The band edge of a layered potential

(a) A particle on the line has H = −d²/dx² + V (ħ²/2m = 1). V is periodic, and each period has layers of widths w = (1, 1/2, 1) and heights h = (0, 2, 8). Enclose the bottom E₀ of the spectrum.
(b) As in (a), with h = (0, 10, 8).

Bounds are rounded outwards (lower ones down, upper ones up), the free gap is rounded down, and the rank-one test's sum is rounded up. Percentages come from the rounded numbers as printed.

(a) The bottom belongs to a periodic function, and H ≥ V + W′ − W² for any W. The mean of V is μ = (1 + 8)/(5/2) = 18/5, an upper bound. With W′ = μ − V, W passes the interfaces at 0, 18/5, 22/5, 0 plus a constant, so centring it gives E₀ ≥ 18/5 − (11/5)² = −31/25 = −1.24, no better than min V.

On one period −d²/dx² ≥ Δ(1 − |1⟩⟨1|), with Δ ≤ 4π²/(Σw)², the free gap, and |1⟩ the normalized constant. By Cauchy–Schwarz, H ≥ E if E < Δ and Σw/(h + Δ − E) ≤ Σw/Δ. Here 16π²/25 > 25/4 = Δ, and E = 2 passes the rank-one test: 4/17 + 2/25 + 4/49 ≤ 0.397 ≤ 2/5. So E₀ ≥ 2.

For an upper bound let g be periodic with mean zero and g″ = V − μ, so that ∫Vg = −∫g′². At depth t in each layer, the first-order correction is
  g = −1/10 + 12t/5 − 9t²/5: ∫g′² = 36/25, ∫g² = 149/500
  g = 1/2 − 6t/5 − 4t²/5: ∫g′² = 98/75, ∫g² = 107/3000
  g = −3/10 − 2t + 11t²/5: ∫g′² = 124/75, ∫g² = 527/1500
In all ∫g′² = 22/5, ∫g² = 137/200 and ∫(V − μ)g² = 52/125. So 1 + (3/4)g gives E₀ ≤ 18/5 + (−33/8 + 117/500)/(5/2 + 1233/3200) < 2.252.

So 2.000 ≤ E₀ ≤ 2.252, a gap of 18% of the depth below V's mean (1.37). Numerically (uncertified) E₀ ≈ 2.2321. On the same scale the lower bounds −1.240 and 2.000 miss it by 253% and 17%, and the upper bounds 3.600 and 2.252 by 100% and 1.5%.

(b) The mean of V is μ = (5 + 8)/(5/2) = 26/5, an upper bound. With W′ = μ − V, W passes the interfaces at 0, 26/5, 14/5, 0 plus a constant, so centring it gives E₀ ≥ 26/5 − (13/5)² = −39/25 = −1.56, no better than min V.

Here 16π²/25 > 25/4 = Δ, and E = 13/5 passes the rank-one test: 20/73 + 10/273 + 20/233 ≤ 0.3965 ≤ 2/5. So E₀ ≥ 13/5 = 2.6.

At depth t in each layer, the first-order correction is
  g = 3/10 + 12t/5 − 13t²/5: ∫g′² = 172/75, ∫g² = 221/500
  g = 1/10 − 14t/5 + 12t²/5: ∫g′² = 38/25, ∫g² = 323/3000
  g = −7/10 − 2t/5 + 7t²/5: ∫g′² = 124/75, ∫g² = 141/500
In all ∫g′² = 82/15, ∫g² = 499/600 and ∫(V − μ)g² = −124/125. So 1 + g gives E₀ ≤ 26/5 + (−82/15 − 124/125)/(5/2 + 499/600) = 32598/9995 < 3.262.

So 2.600 ≤ E₀ ≤ 3.262, a gap of 33% of the depth below V's mean (1.99). Numerically (uncertified) E₀ ≈ 3.2063. On the same scale the lower bounds −1.560 and 2.600 miss it by 240% and 30%, and the upper bounds 5.200 and 3.262 by 100% and 2.8%.